Weighted clusters for a compass-type model on the doubled face-centred cubic lattice, K = (−1, −1, −1)

Spins 1/2 with Pauli matrices σ = (X, Y, Z) sit on the infinite doubled face-centred cubic lattice (two copies, or layers, joined site by site). Its 3D cell has two sites (A1, A2), and A1(1,0,0) is A1 shifted by (1,0,0) cells. Each cell's 13 bonds form three symmetry classes:
class 1, K₁ = −1: x-bonds A1–A1(1,0,0), A1–A1(0,0,1), A1–A1(1,−1,0), A1–A1(0,1,1), A2–A2(1,0,0), A2–A2(0,0,1), A2–A2(1,−1,0), A2–A2(0,1,1) (in a layer, making separate nets)
class 2, K₂ = −1: y-bonds A1–A1(0,1,0), A1–A1(1,0,1), A2–A2(0,1,0), A2–A2(1,0,1) (in a layer, making sheets)
class 3, K₃ = −1: z-bond A1–A2 (rungs, making dimers)
H = Σ K σᵞᵢσᵞⱼ counts each bond once. Here γ is the bond's own axis. Bound the ground-state energy per site, e.

Bounds are rounded outwards (lower ones down, upper ones up). Unless stated otherwise, gaps and percentages come from the printed numbers.

Let k₁, k₂, k₃ be the means of ⟨σᵞσᵞ⟩ over each class. Then e = −4k₁ − 2k₂ − 0.5 k₃. A site's half of its bonds splits by axis into anticommuting sums, with norms (4, 2, 0.5) at A1. Their squares add, so e ≥ −√(4² + 2² + 0.5²) ≥ −4.5000.

Any state bounds e from above. These repeat a unit along the given cell vectors, perhaps with commuting or disjoint gates on top, so that interval arithmetic can evaluate them on the infinite lattice.
optimized unit | repeated by | e ≤
two unentangled spins | (1,0,0) (0,1,0) (0,0,1) | −4 + 10⁻⁶
two spins with 13 commuting gates exp(−iθSᶻSᶻ), one a bond, in local axes | (1,0,0) (0,1,0) (0,0,1) | −4.0775
one 16-site cluster | (2,−2,0) (1,1,0) (1,0,2) | −4.0391
one 16-site cluster joined by four 4-site gates | (2,−2,0) (1,1,0) (1,0,2) | −4.0528

For Anderson's cluster bound, spread one cell's total couplings, −8 for k₁, −4 for k₂ and −1 for k₃, over the matching terms in a cluster, to make an operator W. Averaged over its symmetry copies, ⟨W⟩ = 2e in the ground state, so e ≥ λ/2 for its lowest eigenvalue λ. The weights can be tuned, and other terms added with weights that cancel over equivalent places, since neither changes that average. These are five of 38 clusters tried with tuned weights, each the best trade-off of bound and simplicity in its size range, except IV, picked as a weaker contrast:
I, a square with two of its 36 neighbours: A1, A2, A2(1,0,0), A1(1,0,0), A1(0,0,−1), A1(1,−1,0)
II, a class-1 bond with six of its 20 neighbours: A1, A1(1,0,0), A2, A2(1,0,0), A1(0,1,0), A1(0,0,−1), A1(1,−1,0), A1(1,0,1)
III, a class-1 bond with eight of its 20 neighbours: A1, A1(1,0,0), A2, A2(1,0,0), A1(0,−1,−1), A1(1,1,1), A1(0,1,0), A1(0,0,−1), A1(1,−1,0), A1(1,0,1)
IV, A1 with nine of its 13 neighbours: A1, A2, A1(1,0,0), A1(−1,0,0), A1(0,0,1), A1(0,0,−1), A1(1,−1,0), A1(−1,1,0), A1(0,1,1), A1(0,−1,−1)
V, A1 with its 13 neighbours: A1, A2, A1(0,1,0), A1(0,−1,0), A1(1,0,1), A1(−1,0,−1), A1(1,0,0), A1(−1,0,0), A1(0,0,1), A1(0,0,−1), A1(1,−1,0), A1(−1,1,0), A1(0,1,1), A1(0,−1,−1)

The table has certified lower bounds on e, with the number of free weights in brackets. The gap is from a row's best bound to the best trial state's energy, relative to that energy's magnitude, 4.0775.
cluster | sites | bonds by class | equal weights | tuned weights | added pair terms | added four-site terms | gap | seconds
I | 6 | 4+2+2 | −4.5212 | −4.3404 (3) | −4.3404 (15) | −4.3317 (36) | 6.2% | 0.3
II | 8 | 8+4+2 | −4.2455 | −4.1753 (3) | −4.1753 (12) | −4.1676 (63) | 2.2% | 0.9
III | 10 | 10+8+2 | −4.2074 | −4.1614 (5) | −4.1526 (27) | not run | 1.8% | 2
IV | 10 | 8+8+1 | −4.3173 | none free | none free | none free | 5.9% | 0.3
V | 14 | 24+12+1 | −4.2384 | −4.1355 (2) | −4.0961 (9) | not run | 0.46% | 11
On V, tuned weights close 64% of the gap from −4.2384 and added pair terms 24%. The 8 sites of II beat the 10 of IV by 0.1497.

Number the sites of III from 1 to 10. Each row's terms share its weight evenly.
for | terms | equal weight | mean in a ground state of that W | tuned weight
k₁ | 1–2 | −0.8 | 0.945 | −2.6
k₁ | 1–5, 2–6 | −1.6 | 0.920 | −0.4
k₁ | 1–8, 1–9, 2–7, 2–10 | −3.2 | 0.936 | −5.9
k₁ | 3–4 | −0.8 | 0.983 | 0
k₁ | 7–8, 9–10 | −1.6 | 0.927 | 0.9
k₂ | 1–7, 1–10, 2–8, 2–9 | −2 | 0.147 | −3.5
k₂ | 5–8, 5–9, 6–7, 6–10 | −2 | 0.249 | −0.5
k₃ | 1–3, 2–4 | −1 | 0.129 | −1
Equal weights let k₁ be 0.920 on 1–5 but 0.983 on the equivalent 3–4. Tuning gives these two terms the weights −0.20 and 0, and both means become 0.951 in a mixture of the tuned W's lowest states. With these rounded weights, interval Cholesky factorization proves W ≥ −8.3227, so e ≥ −4.1614.

That optimum still tells apart operators that the lattice makes equivalent. Added terms equalize the sets (a), (b) and (c) in turn, each the best of up to four tried, using three of the 22 further free weights.
set | added terms | mean just before its turn | weight
(a) | Y₁Y₆, Y₂Y₅ | 0.052 | −0.3
(a) | Y₇Y₁₀, Y₈Y₉ | 0.101 | 0.3
(b) | X₁X₇, X₁X₁₀, X₂X₈, X₂X₉ | 0.972 | −2.6
(b) | X₅X₈, X₅X₉, X₆X₇, X₆X₁₀ | 0.975 | 2.6
(c) | Z₁Z₇, Z₁Z₁₀, Z₂Z₈, Z₂Z₉ | −0.141 | −0.5
(c) | Z₅Z₈, Z₅Z₉, Z₆Z₇, Z₆Z₁₀ | −0.135 | 0.5
The eight earlier weights are now −3.6, −3.2, −2.2, 0, 1, −3.8, −0.2, −1. With this rounding, W ≥ −8.3072, so e ≥ −4.1536, a gain of 0.0078. With unrounded weights, the three steps bring 60%, 29% and 11% of the gain. The table's −4.1526 comes from a separate certificate, with all 27 free weights tuned to seven decimals.

The best lower bound is the table's entry for V with added pair terms, whose certificate isn't printed. So −4.0961 ≤ e ≤ −4.0775, which is 0.0775 to 0.0961 below the unentangled state's −4.
uncertified mean | optimum of cluster V | best trial state | difference × coefficient in e
k₁ | 0.9700 | 0.9809 | −0.0436
k₂ | 0.0900 | 0.0615 | 0.0570
k₃ | 0.0722 | 0.0615 | 0.0054
The last column adds up to 0.0188, which differs from cluster V's gap of 0.0186 owing to rounding.

Retuning cluster III, without added terms, at other values of K₃ gives these bounds, beside its uncertified means:
K₃ | e ≥ | k₁ | k₂ | k₃
−1.75 | −4.2055 | 0.94 | 0.17 | 0.15
−1.5 | −4.1885 | 0.94 | 0.16 | 0.13
−1.25 | −4.1738 | 0.95 | 0.16 | 0.11
−0.75 | −4.1512 | 0.95 | 0.15 | 0.07
−0.5 | −4.1434 | 0.96 | 0.15 | 0.05
0 | −4.1364 | 0.96 | 0.15 | 0.00
Used as a trial state at another K₃, the original ground state has energy e + (0.5 k₃)(K₃ + 1), which can't be below that row's bound. Since e ≤ −4.0775, K₃ = 0 gives k₃ ≥ (−4.1364 + 4.0775)/0.5 ≥ −0.118 and K₃ = −1.75 gives k₃ ≤ (−4.2055 + 4.0775)/(−0.375) ≤ 0.342.